Contact forces on a line: energy bounds for ABC with masses 4 : 2 : 1

Particles on a continuous line, at zero total momentum, have H = Σpᵢ²/2mᵢ − Σgᵢⱼ δ(xᵢ − xⱼ), with ħ = 1, masses m_A = 4, m_B = 2 and m_C = 1, and couplings g_AC = 2, g_BC = −1 and g_AB = 1, 2 or 5. Bound the bottom E of the spectrum of ABC, and test its stability.

Bounds given as decimals are rounded outwards (lower ones down, upper ones up), and decimal values of ε down. Percentages come from the printed numbers.

Pairs. If the kinetic energy is shared out as Σaᵢⱼpᵢⱼ², with pᵢⱼ conjugate to xᵢ − xⱼ, each attractive pair contributes at least −g²/4a. With μ the reduced mass, the naive a = 1/(4μ) drops the pairs' overall motion, and Hall and Post's a = (mᵢ + mⱼ)/(2μΣm) does not. Their optimized version also mixes spectators' momenta into each pᵢⱼ (particles are numbered alphabetically). Percentages are gaps to the best upper bound, relative to its size.
For g_AB = 1, the attractive pairs AB and AC get a = (3/16, 5/16) and E ≥ −4/3 − 16/5 = −68/15 (164%), or a = (9/28, 25/56) and E ≥ −7/9 − 56/25 ≥ −3.018 (76%). With p₁₂ = (p₁ − p₂)/2 + (21/53)p₃ and p₁₃ = (p₁ − p₃)/2 + (14/39)p₂, the shares can be a = (0.3623, 0.6209), rounded down, and E ≥ −2.301 (34%).
For g_AB = 2, the attractive pairs AB and AC get a = (3/16, 5/16) and E ≥ −16/3 − 16/5 = −128/15 (149%), or a = (9/28, 25/56) and E ≥ −28/9 − 56/25 ≥ −5.352 (56%). With p₁₂ = (p₁ − p₂)/2 + (16/55)p₃ and p₁₃ = (p₁ − p₃)/2 + (62/147)p₂, the shares can be a = (0.3712, 0.6081), rounded down, and E ≥ −4.339 (26%).
For g_AB = 5, the attractive pairs AB and AC get a = (3/16, 5/16) and E ≥ −100/3 − 16/5 = −548/15 (112%), or a = (9/28, 25/56) and E ≥ −175/9 − 56/25 ≥ −21.69 (26%). With p₁₂ = (p₁ − p₂)/2 + (13/66)p₃ and p₁₃ = (p₁ − p₃)/2 + (123/256)p₂, the shares can be a = (0.3747, 0.5890), rounded down, and E ≥ −18.38 (6.6%).

Orderings. Cut space into the orderings of the particles, and split each contact's g into shares y and y′ for the two orderings that meet there. In one ordering, give the particles numbers u that step up by y from left to right. Completing the squares |∂ᵢΨ + 2mᵢuᵢΨ|², with Σmu shifted to 0, absorbs those shares and leaves the energy ε = −2[Σmu² − (Σmu)²/Σm], so E ≥ min ε. One choice is y = g/2. Another is Barta's, 2mᵢuᵢ = −∂ᵢ ln ψ for ψ = exp(−Σκᵢⱼ|xᵢ − xⱼ|) with κ = μg, and then ε is ψ's local energy. Mirror images are counted together.
For g_AB = 1, κ = 4/3 (AB), 8/5 (AC) and −2/3 (BC).
ordering | ε for y = g/2 | 2mu from ψ | its ε
ABC | −5/7 | −44/15, 2, 14/15 | −113/45
ACB | −13/7 | −44/15, 34/15, 2/3 | −169/45
BAC | −3 | −2/3, −4/15, 14/15 | −5/9
Halving is limited by BAC, where u = (0, 1/2, 3/2) and E ≥ −2[13/4 − (7/2)²/7] = −3 (75%). Barta's choice is limited by ACB, and gives E ≥ −169/45 (118%).
For g_AB = 2, κ = 8/3 (AB), 8/5 (AC) and −2/3 (BC).
ordering | ε for y = g/2 | 2mu from ψ | its ε
ABC | −19/7 | −64/15, 10/3, 14/15 | −247/45
ACB | −13/7 | −64/15, 34/15, 2 | −263/45
BAC | −40/7 | −2, 16/15, 14/15 | −71/45
Halving is limited by BAC, where u = (0, 1, 2) and E ≥ −2[8 − 6²/7] = −40/7 (67%). Barta's choice is limited by ACB, and gives E ≥ −263/45 (70%).
For g_AB = 5, κ = 20/3 (AB), 8/5 (AC) and −2/3 (BC).
ordering | ε for y = g/2 | 2mu from ψ | its ε
ABC | −19 | −124/15, 22/3, 14/15 | −1009/45
ACB | −13/7 | −124/15, 34/15, 6 | −181/9
BAC | −157/7 | −6, 76/15, 14/15 | −569/45
Halving is limited by BAC, where u = (0, 5/2, 7/2) and E ≥ −2[149/4 − (27/2)²/7] = −157/7 (30%). Barta's choice is limited by ABC, and gives E ≥ −1009/45 (30%).

Best shares. Maximizing min ε, with y + y′ ≥ g at each contact, is a convex problem, whose solution is rounded here. The last column compares its multipliers with the orderings' probabilities in the best one-term trial state, each rounded so that they add up to 1. For g_AB = 1:
ordering | y | ε | probability
ABC | 0.8, −0.24 | −1.855 | 0.193 / 0.156
ACB | 1.06, −0.76 | −1.820 | 0.383 / 0.303
BAC | 0.2, 0.94 | −1.844 | 0.424 / 0.541
So E ≥ −1.855, and with six decimals in y, E ≥ −1.837 (6.9%, 0.06 s).
For g_AB = 2:
ordering | y | ε | probability
ABC | 1.11, −0.32 | −3.588 | 0.362 / 0.320
ACB | 1.38, −0.68 | −3.561 | 0.211 / 0.160
BAC | 0.89, 0.62 | −3.553 | 0.427 / 0.520
So E ≥ −3.588, and with six decimals in y, E ≥ −3.568 (4.0%, 0.01 s).
For g_AB = 5:
ordering | y | ε | probability
ABC | 2.515, −1.172 | −17.31 | 0.455 / 0.435
ACB | 2.129, 0.172 | −17.30 | 0.073 / 0.065
BAC | 2.485, −0.129 | −17.31 | 0.472 / 0.500
So E ≥ −17.31, and with six decimals in y, E ≥ −17.305 (0.41%, 0.01 s).

Upper bounds. The state exp(−Σ c × gap between neighbours) is continuous if each rate c depends only on the two groups that the gap separates, and an ordering then has weight Π1/c, as does its mirror image.
For g_AB = 1, ψ has c = 44/15 (A|BC), 2/3 (B|AC) and 14/15 (C|AB), and the weighted mean of its ε gives E ≤ −1.501. Rates (2.5, 0.72, 1.4) give −1.663, and a sum of six such terms gives −1.719 (0.7 s).
For g_AB = 2, ψ has c = 64/15 (A|BC), 2 (B|AC) and 14/15 (C|AB), and the weighted mean of its ε gives E ≤ −3.217. Rates (3.9, 2.4, 1.2) give −3.366, and a sum of six such terms gives −3.431 (0.4 s).
For g_AB = 5, ψ has c = 124/15 (A|BC), 6 (B|AC) and 14/15 (C|AB), and the weighted mean of its ε gives E ≤ −16.96. Rates (7.6, 6.6, 0.99) give −17.171, and a sum of six such terms gives −17.234 (0.9 s).

Result. The same method bounds the fragments, whose energies are the break-up thresholds. For g_AB = 1, −1.837 ≤ E ≤ −1.719. The thresholds obey E(AC) ≥ −8/5, E(AB) ≥ −2/3 and E(BC) ≥ 0, so ABC is stable by at least 0.11. For g_AB = 2, −3.568 ≤ E ≤ −3.431. The thresholds obey E(AB) ≥ −8/3, E(AC) ≥ −8/5 and E(BC) ≥ 0, so ABC is stable by at least 0.76. For g_AB = 5, −17.305 ≤ E ≤ −17.234. The thresholds obey E(AB) ≥ −50/3, E(AC) ≥ −8/5 and E(BC) ≥ 0, so ABC is stable by at least 0.56.